A Delsarte–Yudin test of the axes through the 3-element subsets of 16 objects as a ground state of −r on ℝP¹⁴

N = 560 undirected axes in ℝ¹⁵ act as classical particles. Two at an angle θ have the distance r = sin θ. The energy E sums −r over all 156520 pairs, and E₀ is its minimum. The candidate is the axes through the vectors in ℝ¹⁶ with 3 entries 13 and 13 entries −3, normalized, in the hyperplane of zero sum.

Bounds are rounded outwards (lower ones down, upper ones up). Unlike other decimals, differences from a bound (also as percentages) use its printed value.

Each has squared length 624. Moving j of the positive entries, in C(3, j) C(13, j) ways, lowers the dot product by 256j, so the inner product of the unit vectors is 1 − (16/39)j. For axes these inner products are squared.

With t = cos²θ, a pair has f(t) = −(1 − t)^(1/2). The zonal polynomials of ℝP¹⁴ are P₁ = (15t − 1)/14, P₂ = (323t² − 102t + 3)/224, P₃ = (3059t³ − 1995t² + 285t − 5)/1344, P₄ = (3105t⁴ − 3220t³ + 966t² − 84t + 1)/768, P₅ = (310155t⁵ − 450225t⁴ + 217350t³ − 40250t² + 2415t − 21)/39424, … Decimals are calculated from unrounded values, and then rounded.
t | partners n | f | P₁ | P₂ | P₃ | P₄ | P₅
49/1521 | 234 | −0.98376031 | −131/3549 | 3559/16194087 | 0.0016467 | −0.0010519 | 0.00055348
9/169 | 286 | −0.97300851 | −17/1183 | −1353/199927 | 0.0037066 | −0.0015561 | 0.00057826
529/1521 | 39 | −0.80759055 | 1069/3549 | 0.029445 | −0.013769 | −0.0018224 | 0.0021530
So E/N = ½ Σ n f = −269.98819. The candidate's structure factors S_k = 1 + Σ n P_k are S₁ = 0, S₂ = 109744/415233, S₃ = 1.9084, S₄ = 0.23773, S₅ = 1.3789, so it's a 1-design. Any configuration's S_k are sums of squares, and for h = Σ c_k P_k,
2E/N = 560c₀ − h(1) + Σ n (f − h) + Σ_(k≥1) c_k S_k.
A bound needs h ≤ f and c₁, c₂, … ≥ 0.

Interpolating f at its own 49/1521, 49/1521, 9/169, 9/169, 529/1521, 529/1521 gives Newton coefficients −0.98376031, 0.50825388, 0.13273995, 0.069718094, 0.058924282, 0.058251379, and h = −0.9649463 + 0.51254545 P₁ + 0.13093416 P₂ + 0.061674363 P₃ + 0.028015441 P₄ + 0.00740437 P₅. It proves E₀/N ≥ −270.0728, and misses the candidate by (c₂S₂ + c₃S₃ + c₄S₄ + c₅S₅)/2 ≈ 0.0846.

In an ideal 2-design, the 559 partners would have Σt = 109/3, Σt² = 95/17. Radau quadrature puts them at 0 and the root of 1853t − 285, that is at 0, 0.1538, with weights 322.77, 236.23. Let h touch f nearby. The divided differences of f at 0, 1/7, 1/7 are
order 0: −1, −0.9258201, −0.9258201
order 1: 0.5192593, 0.54006172
order 2: 0.14561696
Newton's products expand as
t = 1/15 + (14/15) P₁
t(t − 1/7) = 4/1785 + (46/285) P₁ + (224/323) P₂
So h = −0.9650564 + 0.5081451 P₁ + 0.10098514 P₂. The slack f − h = t(t − 1/7)² f⁽³⁾(ξ)/6 is nonnegative, like every derivative of f. Hence E₀/N ≥ (560c₀ − h(1))/2 ≈ (560 × (−0.9650564) − (−0.35592616))/2, and
−270.0379 ≤ E₀/N ≤ −269.9881.

These bounds differ by 0.0498, which is 17% of the 0.286 saved over random positions. Of the slack, 7.2% comes from t = 49/1521, 9.6% from t = 9/169, 56.3% from t = 529/1521 and 26.9% from S₂.

Lower degrees give −270.27 (degree 1, contacts at 0.065).